4-state Potts model on the maple-leaf lattice, with J₁, J₁′, J₁″, J₂ and J₂′

The infinite maple-leaf lattice consists of the integer points (x, y) with x + 3y not divisible by 7, with metric R² = x² + xy + y². Each site has one of 4 colours s, and H = Σ J δ(sᵢ, sⱼ), counting each pair once, with couplings labelled by symmetry class.

class | R² | example | pairs per site
1 | 1 | (1,0) to (2,0) | 1
1′ | 1 | (1,0) to (0,1) | 1
1″ | 1 | (0,1) to (1,1) | 1/2
2 | 3 | (−1,0) to (0,1) | 1
2′ | 3 | (2,0) to (0,1) | 1

Bound the ground-state energy per site, E₀, for (J₁, J₁′, J₁″, J₂, J₂′) = (−5, −3, −1, 2, 1), (3, −1, −1, 1, 1), (−5, −4, 5, −2, 1) and (4, −2, 1, 1, −1).

With spatial averages P = ⟨δ(sᵢ, sⱼ)⟩, the energy per site is E = J₁P₁ + J₁′P₁′ + (1/2)J₁″P₁″ + J₂P₂ + J₂′P₂′. An inequality that holds in every state of a small cluster can be averaged over all the cluster's symmetry images. That makes it a linear constraint on these moments in any configuration, periodic or not. Below, a, b, c, … are the values on a cluster's sites, in order, and brackets give the classes of their pairs. Each step adds a constraint that the last optimum violates, and minimizes E again. The steps were picked from a wider search, with the final certificate known.

For (−5, −3, −1, 2, 1), E = −5P₁ − 3P₁′ − (1/2)P₁″ + 2P₂ + P₂′. Term by term, E ≥ −17/2 at the moments (P₁, P₁′, P₁″, P₂, P₂′) = (1, 1, 1, 0, 0).
On the triangle a (1,0), b (−1,1), c (0,1) [ac, bc in class 1′; ab in 2], weights 1, 1, −1 give ⟨Σ N²⟩ = 3 − 4P₁′ + 2P₂ ≥ 1, or L₁ = 1 − 2P₁′ + P₂ ≥ 0. Here N is the total weight of the sites of one colour, and 4 integers with a given sum have the least Σ N² when as equal as possible. It was −1 at the last optimum; now linear programming gives E ≥ −7 at (1, 1/2, 1, 0, 0).
On the triangle a (1,0), b (2,0), c (0,1) [ab in 1; ac in 1′; bc in 2′], weights −1, 1, 1 give ⟨Σ N²⟩ = 3 − 2P₁ − 2P₁′ + 2P₂′ ≥ 1, or L₂ = 1 − P₁ − P₁′ + P₂′ ≥ 0. It was −1/2; now E ≥ −13/2 at (1, 1/2, 1, 0, 1/2).
On (2,0), (0,1), (1,1) [ac in 1; bc in 1″; ab in 2′], weights 1, 1, −1 give ⟨Σ N²⟩ = 3 − 2P₁ − 2P₁″ + 2P₂′ ≥ 1, or L₃ = 1 − P₁ − P₁″ + P₂′ ≥ 0. It was −1/2; now E ≥ −25/4 at (1, 1/2, 1/2, 0, 1/2).
On (0,1), (2,1), (0,2) [ac in 1; bc in 2; ab in a further class 3′, with R² = 4], weights −1, 1, 1 give ⟨Σ N²⟩ = 3 − 2P₁ + 2P₂ − 2P₃′ ≥ 1, or 1 − P₁ + P₂ − P₃′ ≥ 0. On a (2,−1), b (1,0), c (0,1), d (2,1) [bc in 1′; ab in 1″; bd in 2′; ac, ad, cd in 3′], weights 1, −1, 1, 1 give ⟨Σ N²⟩ = 4 − 2P₁′ − 2P₁″ − 2P₂′ + 6P₃′ ≥ 1+1, or 1 − P₁′ − P₁″ − P₂′ + 3P₃′ ≥ 0. Adding these two with weights 3 and 1 cancels P₃′ and leaves L₄ = 4 − 3P₁ − P₁′ − P₁″ + 3P₂ − P₂′ ≥ 0. It was −1/2; now E ≥ −6 at (1, 2/3, 2/3, 1/3, 2/3).
The certificate is E + 6 = (1/2)L₁ + (3/2)L₂ + (1/2)L₄ + 2(1 − P₁), in which no term is negative. From above, a search of periodic cells suggests colour 1 where 2x − y ≡ 1, 2, 3, 4, 5, 6 mod 14; otherwise colour 2 (12-site cell). Per cell 12 of 12, 8 of 12, 4 of 6, 4 of 12 and 8 of 12 pairs are alike, which matches the optimum, so E₀ = −6.
Relative to the ordering energy (a uniformly random configuration’s energy minus this one’s), −11/8 + 6 = 37/8, the gap went 54%, 22%, 11%, 5.4%, 0, and dropping one constraint reopens it to 7.2% (L₁), 11% (L₂) or 5.4% (L₄). For general couplings the multipliers are (−2J₁′ − J₁″ − 2J₂ − 2J₂′)/2 on L₁, (4J₁′ + 5J₁″ + 8J₂ + 10J₂′)/6 on L₂, (−J₁′ − 2J₁″ − 2J₂ − J₂′)/3 on L₃, (2J₁′ + J₁″ + 4J₂ + 2J₂′)/6 on L₄ and (−3J₁ − 4J₁′ − 2J₁″ − 8J₂ − 7J₂′)/3 on (1 − P₁). Varying J₁′ alone, the proof holds for −9/2 ≤ J₁′ ≤ −3. Below −9/2 the structure is beaten by colour 1 everywhere, with moments (1, 1, 1, 1, 1).

For (3, −1, −1, 1, 1), E = 3P₁ − P₁′ − (1/2)P₁″ + P₂ + P₂′. With L₁ to L₄, E ≥ −1 at (0, 1/2, 1, 0, 0).
On (1,0), (0,1), (1,1) [ac in 1; ab in 1′; bc in 1″], weights 1, −1, 1 give ⟨Σ N²⟩ = 3 + 2P₁ − 2P₁′ − 2P₁″ ≥ 1, or L₅ = 1 + P₁ − P₁′ − P₁″ ≥ 0. It was −1/2; now E ≥ −3/4 at (0, 1/2, 1/2, 0, 0).
The certificate is E + 3/4 = (1/4)L₁ + (1/2)L₅ + (5/2)P₁ + (3/4)P₂ + P₂′. Take colour 1 where 2x − y ≡ 1, 6, 9, 12 mod 14; colour 2 for 2, 5, 8, 13; otherwise colour 3 (12-site cell). Per cell 0 of 12, 4 of 12, 4 of 6, 0 of 12 and 0 of 12 pairs are alike, and the moments are (0, 1/3, 2/3, 0, 0), so −3/4 ≤ E₀ ≤ −2/3. The gap, (1/4)·(1/3) = 1/12, comes from L₁ = 1/3. The search did not close it.
Relative to the ordering energy, 7/8 + 2/3 = 37/24, the gap went 22%, 5.4%, and dropping one constraint widens it to 22% (L₁) or 22% (L₅). The simpler choice of colour 1 where 2x − y ≡ 1, 6 mod 7; colour 2 for 3, 4; otherwise colour 3 (6-site cell) has moments (0, 0, 1, 0, 0), so the certificate's nonzero term is L₁ = 1, and it lies (1/4)·1 = 1/4 above the lower bound.

For (−5, −4, 5, −2, 1), E = −5P₁ − 4P₁′ + (5/2)P₁″ − 2P₂ + P₂′. With L₁ to L₅, E ≥ −10 at (1, 1, 0, 1, 1).
On the sites of L₅, weights −1, 1, 1 give ⟨Σ N²⟩ = 3 − 2P₁ − 2P₁′ + 2P₁″ ≥ 1, or L₆ = 1 − P₁ − P₁′ + P₁″ ≥ 0. It was −1; now E ≥ −15/2 at (1, 1, 1, 1, 1).
The certificate is E + 15/2 = L₂ + (5/2)L₆ + (3/2)(1 − P₁) + (1/2)(1 − P₁′) + 2(1 − P₂). Take colour 1 everywhere. Per cell 6 of 6, 6 of 6, 3 of 3, 6 of 6 and 6 of 6 pairs are alike, which matches the optimum, so E₀ = −15/2.
Relative to the ordering energy, −15/8 + 15/2 = 45/8, the gap went 44%, 0, and dropping one constraint reopens it to 44% (L₆). Dropping just L₂ costs nothing. As P₁″ = 1 + L₆ − (1 − P₁) − (1 − P₁′), and P₁″ ≤ 1 always, any configuration within ε of E₀ has 1 − 2ε ≤ P₁″ ≤ 1.

For (4, −2, 1, 1, −1), E = 4P₁ − 2P₁′ + (1/2)P₁″ + P₂ − P₂′. With L₁ to L₆, E ≥ −2 at (0, 1, 0, 1, 1).
On the sites of L₂, weights 1, 1, −1 give ⟨Σ N²⟩ = 3 + 2P₁ − 2P₁′ − 2P₂′ ≥ 1, or L₇ = 1 + P₁ − P₁′ − P₂′ ≥ 0. It was −1; now E ≥ −3/2 at (0, 1/2, 0, 0, 1/2).
The certificate is E + 3/2 = (1/2)L₁ + L₇ + 3P₁ + (1/2)P₁″ + (1/2)P₂. Take colour 1 where 2x − y ≡ 1, 3 mod 7; colour 2 for 4, 5; otherwise colour 3 (6-site cell). Per cell 0 of 6, 3 of 6, 0 of 3, 0 of 6 and 3 of 6 pairs are alike, which matches the optimum, so E₀ = −3/2.
Relative to the ordering energy, 5/8 + 3/2 = 17/8, the gap went 24%, 0, and dropping one constraint reopens it to 24% (L₁) or 24% (L₇). For general couplings the multipliers are (J₂′ − J₁′)/2 on L₁, −J₂′ on L₇, J₁ + J₂′ on P₁, J₁″/2 on P₁″ and (J₁′ + 2J₂ − J₂′)/2 on P₂. Varying J₁′ alone, the proof holds for −3 ≤ J₁′ ≤ −1. Below −3 the structure is beaten by colour 1 where x − 4y ≡ 1, 4, 5, 16, 17, 20 mod 21; colour 2 for 2, 3, 6, 8, 11, 12; otherwise colour 3 (18-site cell), with moments (0, 1, 0, 1, 0). Above −1 it is beaten by colour 1 at (0,−1), (2,0), (0,1), (3,1), (5,1), (0,4); colour 2 at (−1,0), (1,0), (4,0), (2,1), (4,2), (0,3); colour 3 at (2,−1), (5,0), (1,1), (3,2), (1,3), (0,5); otherwise colour 4, with periods (6,−2), (2,4) (24-site cell), with moments (0, 0, 0, 0, 1).

The searches whose results were kept took 0.05 s, with candidate clusters and inequalities already listed.